XY ring of five spins with a uniform cavity mode

With Pauli matrices X, Y, Z, and no cut-off on the quanta, whose energy is the unit,
H = h + a†a + gV(a + a†), g = 0.4,
h = 0.5(X₁ + X₂ + X₃ + X₄ + X₅) + X₁X₂ + Y₁Y₂ + X₁X₅ + Y₁Y₅ + X₂X₃ + Y₂Y₃ + X₃X₄ + Y₃Y₄ + X₄X₅ + Y₄Y₅,
V = X₁ + X₂ + X₃ + X₄ + X₅.
Enclose the lowest energy E.

Bounds are rounded outwards (lower ones down, upper ones up). Gaps come from the printed numbers.

h has the lowest level −5.695. With |A|² = A†A, dropping |a + gV|² leaves h − 0.16V² ≥ −5.8788, where
V² = 5 + 2(X₁X₂ + X₁X₃ + X₁X₄ + X₁X₅ + X₂X₃ + X₂X₄ + X₂X₅ + X₃X₄ + X₃X₅ + X₄X₅).
The bound ignores the commutators
C = [h, V] = −2i(Y₁Z₂ + Z₁Y₂ + Y₁Z₅ + Z₁Y₅ + Y₂Z₃ + Z₂Y₃ + Y₃Z₄ + Z₃Y₄ + Y₄Z₅ + Z₄Y₅),
D = [V, C] = −8(Y₁Y₂ − Z₁Z₂ + Y₁Y₅ − Z₁Z₅ + Y₂Y₃ − Z₂Z₃ + Y₃Y₄ − Z₃Z₄ + Y₄Y₅ − Z₄Z₅),
C†C = 40 + 8(X₁X₂ + Y₁Y₃ + Z₁Z₃ + Y₁Y₄ + Z₁Z₄ + X₁X₅ + X₂X₃ + Y₂Y₄ + Z₂Z₄ + Y₂Y₅ + Z₂Z₅ + X₃X₄ + Y₃Y₅ + Z₃Z₅ + X₄X₅) + 8(Y₁Z₂Y₃Z₄ + Y₁Z₂Z₃Y₄ + Z₁Y₂Y₃Z₄ + Z₁Y₂Z₃Y₄ + Y₁Y₂Z₃Z₅ + Y₁Z₂Y₃Z₅ + Z₁Y₂Z₃Y₅ + Z₁Z₂Y₃Y₅ + Y₁Z₂Y₄Z₅ + Y₁Z₂Z₄Y₅ + Z₁Y₂Y₄Z₅ + Z₁Y₂Z₄Y₅ + Y₁Y₃Z₄Z₅ + Y₁Z₃Y₄Z₅ + Z₁Y₃Z₄Y₅ + Z₁Z₃Y₄Y₅ + Y₂Z₃Y₄Z₅ + Y₂Z₃Z₄Y₅ + Z₂Y₃Y₄Z₅ + Z₂Y₃Z₄Y₅).

Eigenstates have ⟨[H, Va]⟩ = ⟨(C − V)a − gV²⟩ = 0. Adding cg times this and its adjoint turns the square into |a + g(1 − c)V − gcC|², and leaves h − g²[(1 + c²)V² − c(1 − c)D + c²C†C]. Its lowest level, a lower bound on E for any c, is at least −5.8582 at c = 0.03, −5.8496 at 0.05, −5.8455 at 0.1, −5.8650 at 0.15 and −5.9072 at 0.2 (near the best of eleven values tried, 20 ms in all). For c = 0.1 the operator is
h − 0.1616V² + 0.0144D − 0.0016C†C = −0.872 + 0.5(X₁ + X₂ + X₃ + X₄ + X₅) + 0.664(X₁X₂ + X₁X₅ + X₂X₃ + X₃X₄ + X₄X₅) + 0.8848(Y₁Y₂ + Y₁Y₅ + Y₂Y₃ + Y₃Y₄ + Y₄Y₅) + 0.1152(Z₁Z₂ + Z₁Z₅ + Z₂Z₃ + Z₃Z₄ + Z₄Z₅) − 0.3232(X₁X₃ + X₁X₄ + X₂X₄ + X₂X₅ + X₃X₅) − 0.0128(Y₁Y₃ + Z₁Z₃ + Y₁Y₄ + Z₁Z₄ + Y₂Y₄ + Z₂Z₄ + Y₂Y₅ + Z₂Z₅ + Y₃Y₅ + Z₃Z₅) − 0.0128(Y₁Z₂Y₃Z₄ + Y₁Z₂Z₃Y₄ + Z₁Y₂Y₃Z₄ + Z₁Y₂Z₃Y₄ + Y₁Y₂Z₃Z₅ + Y₁Z₂Y₃Z₅ + Z₁Y₂Z₃Y₅ + Z₁Z₂Y₃Y₅ + Y₁Z₂Y₄Z₅ + Y₁Z₂Z₄Y₅ + Z₁Y₂Y₄Z₅ + Z₁Y₂Z₄Y₅ + Y₁Y₃Z₄Z₅ + Y₁Z₃Y₄Z₅ + Z₁Y₃Z₄Y₅ + Z₁Z₃Y₄Y₅ + Y₂Z₃Y₄Z₅ + Y₂Z₃Z₄Y₅ + Z₂Y₃Y₄Z₅ + Z₂Y₃Z₄Y₅).

The adiabatic bound works with the coordinate q = (a + a†)/2 instead. The zero-point energy of an oscillator of frequency κ gives a†a ≥ (1 − κ²)q² − (1 − κ)/2, and what is left can be minimized at each q. The lowest level of h + 0.8qV is concave in q, so it lies above its chords, and its slope is at most 4 in size. At q = −2.4, −2, …, 2.4 it is at least −6.573, −6.265, −5.959, −5.658, −5.363, −5.399, −5.695, −5.997, −6.303, −6.612, −6.923, −7.34, −8.246. With κ = 0.65 the worst piece is −5.691 − 0.765q + 0.5775q² − 0.175, at q ≈ 0.662, so E ≥ −6.120. A finer and wider grid gives −6.1187 at κ = 0.65, and a coherent state at q = 0.4 gives E ≤ −5.836.

Ritz gives −5.823 with 1 quantum, −5.8388 with 2 and −5.8401487 with 4. From below, E ≥ x if every 32×32 pivot Fₙ = h + n − x − (n + 1)g²VFₙ₊₁⁻¹V is positive, where a completed square shows Fₙ ≥ n/2 for large n. With that and Ritz at 25 quanta, E is in [−5.8401515, −5.8401514] (70 ms). Relative to the shift from h's level (≈ 0.145) the gaps are 27% (square), 3.7% (commutator) and 192% (adiabatic).

uncertified means | h | V² | D | C†C
lowest level at c = 0 | −5.69 | 1.17 | 5.27 | 20.41
at c = 0.1 | −5.69 | 1.11 | 4.14 | 20.37
Ritz state, with ⟨a†a⟩ ≈ 0.14 | −5.69 | 1.11 | 4.11 | 20.37

As g varies, with the lower bounds on the left:
g | square | commutator (c) | adiabatic (κ) | E | coherent state
0.1 | −5.707 | −5.705 (0.1) | −5.792 (0.9) | [−5.704, −5.703] | −5.703
0.2 | −5.741 | −5.733 (0.1) | −5.894 (0.82) | [−5.731, −5.730] | −5.729
0.3 | −5.798 | −5.780 (0.1) | −6.002 (0.7) | [−5.777, −5.776] | −5.773
0.4 | −5.879 | −5.846 (0.1) | −6.119 (0.65) | [−5.841, −5.840] | −5.836
0.6 | −7.286 | −7.023 (0.05) | −7.409 (0.05) | [−6.931, −6.930] | −6.910
0.8 | −13.881 | −13.749 (0.03) | −14.214 (0) | [−13.718, −13.717] | −13.712